Ground-state phase diagram of the hard-core lattice gas on the rectangular lattice

The infinite rectangular lattice consists of the integer points (x, y), with metric R² = x² + 2y². Each site has an occupation n = 0 or 1, and H = Σ V nᵢnⱼ − Σ μ nᵢ, counting each pair once, with couplings labelled by symmetry class. No two particles may form a pair of class 1, 2, 3, 4, 5 or 6.

class | R² | example | pairs per site
1 | 1 | (0,0) to (1,0) | 1
2 | 2 | (0,0) to (0,1) | 1
3 | 3 | (0,0) to (1,1) | 2
4 | 4 | (0,0) to (2,0) | 1
5 | 6 | (0,0) to (2,1) | 2
6 | 8 | (0,0) to (0,2) | 1
7 | 9 | (0,0) to (1,2) | 2
7′ | 9 | (0,0) to (3,0) | 1
8 | 11 | (0,0) to (3,1) | 2

Bound the ground-state energy per site, E₀, for all real V₇, V₇′, V₈ and μ.

With spatial averages θ = ⟨n⟩ and P = ⟨nᵢnⱼ⟩, the energy per site is E = −μθ + 2V₇P₇ + V₇′P₇′ + 2V₈P₈. An inequality that holds in every state of a small cluster can be averaged over all the cluster's symmetry images. That makes it a linear constraint on these moments in any configuration, periodic or not. Below, a, b, c, … are the values on a cluster's sites, in order, and brackets give the classes of their pairs.

On the triangle a (0,0), b (2,0), c (1,2) [ab excluded; ac, bc in class 7], the integer N = a+b−c has ⟨N⟩ = θ and ⟨N²⟩ = 3θ − 4P₇, so N(N−1) ≥ 0 gives L₁ = θ − 2P₇ ≥ 0.
On the 4-site cluster a (0,−1), b (0,0), c (3,0), d (0,1) [ab, ad, bd excluded; bc in 7′; ac, cd in 8], N = a+b−c+d has ⟨N⟩ = 2θ and ⟨N²⟩ = 4θ − 2P₇′ − 4P₈, so N(N−1) ≥ 0 gives L₂ = θ − P₇′ − 2P₈ ≥ 0.
On a (0,−1), b (1,−1), c (−1,0), d (0,0), e (1,0), f (2,0), g (0,1), k (1,1) [ab, ac, ad, ae, af, ag, bc, bd, be, bf, bk, cd, ce, cg, ck, de, df, dg, dk, ef, eg, ek, fg, fk, gk excluded; ak, bg in 7; cf in 7′], N = a+b+c+d+e+f+g+k has ⟨N⟩ = 8θ and ⟨N²⟩ = 8θ + 4P₇ + 2P₇′, so (N−1)(N−2) ≥ 0 gives L₃ = 1 − 8θ + 2P₇ + P₇′ ≥ 0.
On a (−1,0), b (0,0), c (1,0), d (2,0), e (−1,1), f (0,1), g (1,1), k (2,1) [ab, ac, ae, af, ag, bc, bd, be, bf, bg, bk, cd, ce, cf, cg, ck, df, dg, dk, ef, eg, fg, fk, gk excluded; ad, ek in 7′; ak, de in 8], N = a+b+c+d+e+f+g+k has ⟨N⟩ = 8θ and ⟨N²⟩ = 8θ + 4P₇′ + 4P₈, so (N−1)(N−2) ≥ 0 gives L₄ = 1 − 8θ + 2P₇′ + 2P₈ ≥ 0.
On a (−1,0), b (0,0), c (1,0), d (2,0), e (−1,1), f (0,1), g (1,1), k (2,1), l (0,2), m (1,2), o (2,2), add these lines, whose means follow the arrows:
  d − (b + c + e + f + g + k + l + m + o) → −8θ
  2al + bm + cl + co + dm → 6P₇
  ek − 2ad → −P₇′
  eo − de → 0, in class 8
  bo − dl → 0, in a further class 9, with R² = 12
Over 28 allowed states the least sum is −1, so L₅ = 1 − 8θ + 6P₇ − P₇′ ≥ 0.

These, with the obvious P₇ ≥ 0, P₇′ ≥ 0 and P₈ ≥ 0, enclose a polytope with 7 vertices. As E is linear, its least value at a vertex bounds E₀ from below.

vertex | k with Lₖ = 0 | θ | P₇ | P₇′ | P₈ | E
I | 1, 2 | 0 | 0 | 0 | 0 | 0
II | 1, 2, 3, 4, 5 | 1/6 | 1/12 | 1/6 | 0 | (V₇ + V₇′ − μ)/6
III | 1, 2, 3, 4 | 1/7 | 1/14 | 0 | 1/14 | (V₇ + V₈ − μ)/7
IV | 1, 4 | 1/8 | 1/16 | 0 | 0 | (V₇ − μ)/8
V | 2, 3, 5 | 1/8 | 0 | 0 | 1/16 | (V₈ − μ)/8
VI | 3, 4, 5 | 1/8 | 0 | 0 | 0 | −μ/8
VII | 2, 5 | 1/9 | 0 | 1/9 | 0 | (V₇′ − μ)/9

Periodic structures realize these:
I: the empty lattice.
II: particles only where 2x − y ≡ 0 mod 6 (6-site cell).
III: particles only where 2x − y ≡ 0 mod 7 (7-site cell).
IV: particles only where 2x − y ≡ 0 mod 8 (8-site cell).
V: particles only where 3x − y ≡ 0 mod 8 (8-site cell).
VI: particles only at (0,0), with periods (2,2), (2,−2) (8-site cell).
VII: particles only at (0,0), with periods (3,0), (0,3) (9-site cell).

As all 7 are realized, the bound is always exact. A realized vertex is a ground state wherever no adjacent vertex (in brackets) is lower, for example:
V: μ ≥ V₈ (I), 4V₇ + 4V₇′ ≥ 3V₈ + μ (II), 8V₇ + V₈ ≥ μ (III), V₈ ≤ 0 (VI), 8V₇′ + μ ≥ 9V₈ (VII).
VI: μ ≥ 0 (I), 4V₇ + 4V₇′ ≥ μ (II), 8V₇ + 8V₈ ≥ μ (III), V₇ ≥ 0 (IV), V₈ ≥ 0 (V), 8V₇′ + μ ≥ 0 (VII).
VII: μ ≥ V₇′ (I), 3V₇ + V₇′ ≥ μ (II), 9V₈ ≥ 8V₇′ + μ (V), 8V₇′ + μ ≤ 0 (VI).

The last table starts from the box in which each moment has its own range, and admits the Lₖ by cluster size. It counts the region's vertices and those that a structure realizes. The searches whose results were kept took 0.1 s, with candidate clusters and inequalities already listed.

inequalities | vertices | realized | relative volume
none | 16 | 1 | 92900
up to 3 sites | 12 | 1 | 23200
up to 4 sites | 7 | 1 | 2900
up to 8 sites | 7 | 6 | 1.08
up to 11 sites | 7 | 7 | 1.00